A particle in a wavy disc with the harmonics 1 and 5

A hard wall follows (ρ cos t, ρ sin t), with ρ = 1 + 0.3 cos t + 0.05 cos 5t. Bound the lowest eigenvalue λ of the continuum −∇² inside.

Bounds, including those on the sums u and v, are rounded outwards (lower ones down, upper ones up). Percentages come from the printed bounds.

The area is 1.04625π, so Faber–Krahn gives λ ≥ 5.527. In polar coordinates, these two sums solve −∇²ψ = k²ψ exactly, for k = 2.3 and 2.43:

u = J₀(2.3r) + 0.66 J₁(2.3r) cos θ + 0.09 J₂(2.3r) cos 2θ − 0.03 J₃(2.3r) cos 3θ + 0.14 J₄(2.3r) cos 4θ + 2 J₅(2.3r) cos 5θ
v = J₀(2.43r) + 0.88 J₁(2.43r) cos θ + 0.06 J₂(2.43r) cos 2θ − 0.07 J₃(2.43r) cos 3θ + 0.18 J₄(2.43r) cos 4θ + 1.5 J₅(2.43r) cos 5θ

Along the part of the wall that symmetry doesn't repeat, with each term rounded to three decimals and left out if that gives zero:

t | r | u on the wall | v on the wall
0° | 1.350 | −0.294 + 0.197 + 0.044 − 0.010 + 0.020 + 0.099 = 0.056 | −0.340 + 0.201 + 0.029 − 0.025 + 0.031 + 0.093 = −0.011
15° | 1.303 | −0.259 + 0.217 + 0.038 − 0.007 + 0.009 + 0.022 = 0.020 | −0.311 + 0.234 + 0.025 − 0.017 + 0.014 + 0.021 = −0.034
30° | 1.217 | −0.184 + 0.235 + 0.021 − 0.007 − 0.055 = 0.010 | −0.245 + 0.271 + 0.015 − 0.011 − 0.053 = −0.023
45° | 1.177 | −0.145 + 0.205 + 0.005 − 0.013 − 0.039 = 0.013 | −0.209 + 0.242 + 0.014 − 0.021 − 0.037 = −0.011
60° | 1.175 | −0.144 + 0.145 − 0.021 + 0.008 − 0.007 + 0.027 = 0.008 | −0.207 + 0.172 − 0.014 + 0.020 − 0.010 + 0.026 = −0.013
75° | 1.126 | −0.092 + 0.081 − 0.036 + 0.005 + 0.006 + 0.044 = 0.008 | −0.158 + 0.098 − 0.025 + 0.013 + 0.009 + 0.042 = −0.021
90° | 1.000 | 0.056 − 0.037 + 0.008 = 0.027 | −0.013 − 0.026 + 0.012 = −0.027
105° | 0.874 | 0.218 − 0.098 − 0.028 − 0.003 + 0.002 − 0.014 = 0.077 | 0.153 − 0.129 − 0.020 − 0.007 + 0.004 − 0.013 = −0.012
120° | 0.825 | 0.283 − 0.192 − 0.015 − 0.003 − 0.002 − 0.006 = 0.065 | 0.221 − 0.254 − 0.011 − 0.009 − 0.003 − 0.005 = −0.061
135° | 0.823 | 0.286 − 0.271 − 0.002 − 0.004 + 0.008 = 0.017 | 0.224 − 0.359 − 0.006 − 0.006 + 0.007 = −0.140
150° | 0.783 | 0.339 − 0.332 + 0.014 − 0.002 + 0.007 = 0.026 | 0.280 − 0.443 + 0.010 − 0.003 + 0.007 = −0.149
165° | 0.697 | 0.453 − 0.364 + 0.020 + 0.002 + 0.001 − 0.001 = 0.111 | 0.401 − 0.491 + 0.015 + 0.004 + 0.002 − 0.001 = −0.070
180° | 0.650 | 0.515 − 0.368 + 0.021 + 0.002 + 0.002 − 0.004 = 0.168 | 0.467 − 0.500 + 0.015 + 0.005 + 0.003 − 0.003 = −0.013

A fine grid with a bound on the second derivative proves u ≥ 0.0068 and v ≤ −0.0098 on the whole wall. As v(0) = 1, a nodal domain of v lies inside, so λ ≤ 2.43² = 5.9049. If u were negative somewhere inside, that nodal domain would have the level 2.3², and so by Faber–Krahn an area of at least 1.093π. The area 1.04625π is too small. So u is positive, and by Barta λ ≥ 2.3² = 5.29, which falls short of the first bound. Linear programs for the coefficients, which must leave a margin for the gaps in the grid, give:

highest order | lower | upper | gap/upper | time
0 | 3.17 | none found | – | 0.2 s
1 | 4.89 | 6.19 | 21% | 0.4 s
2 | 5.04 | 6.12 | 18% | 0.5 s
4 | 5.21 | 5.93 | 12% | 0.6 s
7 | 5.49 | 5.72 | 4.0% | 0.9 s
11 | 5.566 | 5.638 | 1.3% | 1.5 s
17 | 5.580 | 5.624 | 0.78% | 2.0 s

The best lower bound, 5.580, beats Faber–Krahn by 0.96%.